The zero-point energy of springs on a tetrahedron

Each site has a position x and a momentum p = −i∂/∂x. Enclose the lowest eigenvalue E₀ of
  (a) 2H = Σ pᵢ² + x₁² + x₂² + x₃² + x₄² + 3(x₁ − x₂)² + 3(x₁ − x₃)² + 3(x₁ − x₄)² + 3(x₂ − x₃)² + 3(x₂ − x₄)² + 3(x₃ − x₄)²
  (b) 2H = Σ pᵢ² + 2x₁² + x₂² + x₃² + x₄² + (x₁ − x₂)² + (x₁ − x₃)² + 4(x₁ − x₄)² + 3(x₂ − x₃)² + 4(x₂ − x₄)² + 4(x₃ − x₄)²

Bounds are rounded outwards (lower ones down, upper ones up), and the rounded matrix W has its diagonal lowered where the proof needs it. Percentages come from the rounded numbers as printed.

(a) The potential is xᵀKx/2, with K = [[10, −3, −3, −3], [−3, 10, −3, −3], [−3, −3, 10, −3], [−3, −3, −3, 10]]. Dropping the springs gives E₀ ≥ 2, and a product of Gaussians gives E₀ ≤ ½Σ√Kᵢᵢ = 2√10 ≤ 6.3246. The exact answer is ½ tr √K, so let W be a rounded, symmetric √K. With A = ∇ + Wx and R = K − W², 2H = A†·A + ΣWᵢᵢ + xᵀRx. If R is diagonally dominant then R ⪰ 0, and ½ tr W is a lower bound. The energy of the state exp(−xᵀWx/2) exceeds that by ¼ tr(RW⁻¹), which is at most (tr R)/(4w) if W ⪰ w > 0.

Take W = [[2.8, −0.7, −0.7, −0.7], [−0.7, 2.8, −0.7, −0.7], [−0.7, −0.7, 2.8, −0.7], [−0.7, −0.7, −0.7, 2.8]].
Then R = [[0.69, −0.06, −0.06, −0.06], [−0.06, 0.69, −0.06, −0.06], [−0.06, −0.06, 0.69, −0.06], [−0.06, −0.06, −0.06, 0.69]], whose diagonal dominates by 0.51, 0.51, 0.51, 0.51. So E₀ ≥ 5.6. Gershgorin's discs give w = 0.7, and E₀ ≤ 5.6 + 2.76/(4·0.7) = 461/70 ≤ 6.5858, which does not improve on the earlier upper bound.

Take W = [[2.95, −0.65, −0.65, −0.65], [−0.65, 2.95, −0.65, −0.65], [−0.65, −0.65, 2.95, −0.65], [−0.65, −0.65, −0.65, 2.95]].
Then R = [[0.03, −0.01, −0.01, −0.01], [−0.01, 0.03, −0.01, −0.01], [−0.01, −0.01, 0.03, −0.01], [−0.01, −0.01, −0.01, 0.03]], whose diagonal dominates by 0, 0, 0, 0. So E₀ ≥ 5.9. Gershgorin's discs give w = 1, and E₀ ≤ 5.9 + 0.12/(4·1) = 5.93.

Hence 5.9 ≤ E₀ ≤ 5.93, a gap of 0.76% of the upper bound on what the springs add (5.93 − 2 = 3.93). Numerically (uncertified) E₀ ≈ 5.9083, so the upper bound has 72% of the slack.

(b) Now K = [[8, −1, −1, −4], [−1, 9, −3, −4], [−1, −3, 9, −4], [−4, −4, −4, 13]]. Without springs, E₀ ≥ 3/2 + √2/2 ≥ 2.2071, and a product of Gaussians gives E₀ ≤ ½Σ√Kᵢᵢ = 3 + √2 + √13/2 ≤ 6.2170.

Take W = [[2.5, −0.3, −0.3, −0.7], [−0.3, 2.7, −0.7, −0.8], [−0.3, −0.7, 2.7, −0.8], [−0.7, −0.8, −0.8, 3.2]].
Then R = [[1.08, −0.21, −0.21, −0.49], [−0.21, 0.49, 0.05, −0.05], [−0.21, 0.05, 0.49, −0.05], [−0.49, −0.05, −0.05, 0.99]], whose diagonal dominates by 0.17, 0.18, 0.18, 0.4. So E₀ ≥ 5.55. Gershgorin's discs give w = 0.9, and E₀ ≤ 5.55 + 3.05/(4·0.9) = 2303/360 ≤ 6.3973, which does not improve on the earlier upper bound.

Take W = [[2.6, −0.35, −0.35, −0.75], [−0.35, 2.7, −0.65, −0.75], [−0.35, −0.65, 2.7, −0.75], [−0.75, −0.75, −0.75, 3.25]].
Then R = [[0.4325, 0.065, 0.065, −0.1375], [0.065, 0.6025, −0.175, −0.2875], [0.065, −0.175, 0.6025, −0.2875], [−0.1375, −0.2875, −0.2875, 0.75]], whose diagonal dominates by 0.165, 0.075, 0.075, 0.0375. So E₀ ≥ 5.625. Gershgorin's discs give w = 0.95, and E₀ ≤ 5.625 + 2.3875/(4·0.95) = 1901/304 ≤ 6.2533, which does not improve on the earlier upper bound.

Hence 5.625 ≤ E₀ ≤ 6.2170, a gap of 15% of the upper bound on what the springs add (6.217 − 2.2071 = 4.0099). Numerically E₀ ≈ 5.8261, so the upper bound has 66% of the slack.